Second-order bounds on the occupation of π₅ in 3-methylthiophene

3-Methylthiophene, C₅H₆S, has the SMILES Cc1ccsc1, whose order numbers its heavy atoms. Its heavy atoms are held planar, with these (x, y, z) in Å and their images under x → −x: C1 (0, −0.24, −1.73), C2 (0, −0.17, −0.22), C3 (0, 1.05, 0.53), C4 (0, 0.84, 1.88), S5 (0, −0.81, 2.25), C6 (0, −1.25, 0.61), H on C1 (0, −1.27, −2.08), H on C1 (−0.88, 0.26, −2.15). The other hydrogens lie on the outer bisectors, with C–H = 1.09 Å. π means odd in x. Ĥ is the Coulomb Hamiltonian of 8 π electrons (44 more are frozen) in 7 orbitals: π₁² π₂² π₃² π₄² of Hartree–Fock (RHF) in cc-pVDZ, and the 3 virtual π combinations closest to the STO-3G space. Its rounded integrals define a finite-basis problem, not the continuum one. Energies are in Eh, with totals counted from E(RHF) = −590.360 Eh. The Fock levels are π₁ −0.577 (42% on C1), π₂ −0.509 (31% on S5), π₃ −0.333 (47% on S5), π₄ −0.320 (37% on C6), π₅ 0.235, π₆ 0.354 (34% each on C2 and C3) and π₇ 0.655 (47% each on C1 and H). Percentages are uncertified weights of orbitals on atoms (all H together) and, below, of vectors in excitations i → a of the RHF determinant (only the largest are listed).

ψ is the lowest of 490 ¹A′ states (in Cs), and A is the occupation of π₅, the number of electrons in that orbital. Operators are projected on these states. Enclose ⟨A⟩ in ψ with a width quadratic in the error of the trial states φ: Ritz vectors in the Hartree–Fock determinant's Krylov spaces. A sharp floor under the second level may be used. Bounds are rounded outwards. Widths are taken from the printed bounds; other table entries, intermediate steps and diagnostics use unrounded values.

As exceptions, shares of the width and ratios quoted in the text come from the printed numbers. The bound s on the sine of φ's angle to ψ is rounded up.

The one-electron matrix of A has the rounded eigenvalues 0 (×6), 1. Filling the unrounded ones from either end with 4 pairs gives A₋ = 0 ≤ A ≤ A₊ = 2. The second ¹A′ level (50% π₃ → π₅), rounded down, is β = 0.253. A verified Cholesky factorization of Ĥ − β plus a rank-one term proves that only ψ lies below it (this step needs the whole matrix, and is not timed below). Let E and a be the means in φ, r = (Ĥ − E)φ, σ = ‖r‖ and f = (A − a)φ. By Temple and Eckart, the sine of φ's angle to ψ is at most s = σ/√(σ² + (β − E)²).

For x ⊥ φ, subtracting [Ĥ, |x⟩⟨φ| − |φ⟩⟨x|] from A leaves ⟨A⟩ unchanged since ψ is an eigenstate (the hypervirial theorem). In φ, the mean becomes a′ = a − 2⟨r, x⟩ and the spread ρ = ‖f − Kx‖, where K is Ĥ − E projected off φ. Splitting ψ along and across φ then puts ⟨A⟩ between a′ ∓ 2sρ + s²(A∓ − a′ ∓ 2σ‖x‖), and solving Kx ≈ f removes the term linear in s.

Krylov 6 has E = −0.0535 and σ = 0.005976, so s = 0.005976/√(0.005976² + 0.3065²) ≈ 0.0195. It has a = 0.070656, ‖f‖ = 0.3345 and ⟨r, f⟩ = −6.47×10⁻⁵. On f, K has mean 0.71112 and root mean square 0.73750, so the best multiple is x = (0.71112/0.73750²) f = 1.31 f, with ρ = 0.3345×√(1 − (0.71112/0.73750)²) ≈ 0.0887. With x minimizing ρ among m vectors f, Kf, …:
m | ms | ρ | ‖x‖ | a′ | 2sρ | lower | upper
0 | – | 0.335 | 0 | 0.070656 | 0.0130 | 0.057 | 0.085
1 | 1 | 0.0887 | 0.437 | 0.070825 | 0.00346 | 0.0673 | 0.0751
2 | 4 | 0.0389 | 0.494 | 0.071024 | 0.00152 | 0.0694 | 0.0733
4 | 7 | 0.0127 | 0.516 | 0.071183 | 0.000495 | 0.0706 | 0.0725
8 | 10 | 0.00101 | 0.522 | 0.071308 | 3.93×10⁻⁵ | 0.07123 | 0.07209
16 | 14 | 1.12×10⁻⁵ | 0.522 | 0.071305 | 4.38×10⁻⁷ | 0.07127 | 0.07205

At m = 8 the bounds are 0.071308 − 3.93×10⁻⁵ − 0.000380×(0.071 + 0.0062) and 0.071308 + 3.93×10⁻⁵ + 0.000380×(1.929 + 0.0062). The two terms in ρ are then 9.1% of the width, against 93% at m = 0. The last x is 61% π₄² → π₅², 6.4% π₃² → π₅² and 6.2% π₃ π₄ → π₅ π₆, and its largest contributions to a′ − a are 0.00047 (π₄² → π₅²), 0.00021 (π₃ → π₅) and −0.00014 (π₃ π₄ → π₅ π₆).

Diagonalization gives 0.0713636, from which these errors are counted. Each row uses the first m within 15% of its best width, and the last column divides its width by 0.0714, the distance from RHF's 0 to the uncertified true 0.0714 (A₋ or A₊ marks a bound no better than that):
φ | dimension | σ | s | error of a | of the last a′ | width at m = 0 | m used | lower | upper | relative width
RHF | 1 | 0.222 | 0.660 | −0.071 | −0.071 | 0.88 | 0 | A₋ | 0.88 | 12
Krylov 2 | 2 | 0.0972 | 0.310 | −0.042 | −0.013 | 0.36 | 4 | 0.04 | 0.26 | 3.1
Krylov 4 | 4 | 0.0200 | 0.0653 | −0.0050 | −0.00065 | 0.094 | 8 | 0.0701 | 0.0792 | 0.13
Krylov 6 | 6 | 0.00598 | 0.0195 | −0.00071 | −5.8×10⁻⁵ | 0.028 | 8 | 0.07123 | 0.07209 | 0.012
Krylov 8 | 8 | 0.00213 | 0.00694 | −3.2×10⁻⁵ | −6.4×10⁻⁶ | 0.0095 | 16 | 0.071353 | 0.071451 | 0.0014
Krylov 12 | 12 | 0.000218 | 0.000710 | 2.0×10⁻⁵ | −9.5×10⁻⁸ | 0.00097 | 16 | 0.0713634 | 0.0713645 | 1.5×10⁻⁵

For RHF the commutator gains less than 15%. From Krylov 2 to Krylov 12, s falls 440-fold, the plain width 370-fold and the corrected one 200000-fold. The largest changes of occupation from RHF are π₂ −0.018, π₃ −0.031, π₄ −0.065, π₅ +0.071 and π₆ +0.046 (uncertified).

Changing C1–C2 from 1.51 Å (moving its two sides rigidly), with new orbitals, Krylov 12 gives:
C1–C2 | RHF | range | s | m | ρ | a′ | lower | upper
1.30 Å | 0 | [0, 2] | 0.00082 | 16 | 1.0×10⁻⁵ | 0.0709126 | 0.0709125 | 0.0709140
1.70 Å | 0 | [0, 2] | 0.00067 | 16 | 5.9×10⁻⁶ | 0.0717442 | 0.0717441 | 0.0717451
1.80 Å | 0 | [0, 2] | 0.00065 | 16 | 5.2×10⁻⁶ | 0.0719301 | 0.0719300 | 0.0719310

So ⟨A⟩ rises at each step from 1.30 Å to 1.80 Å.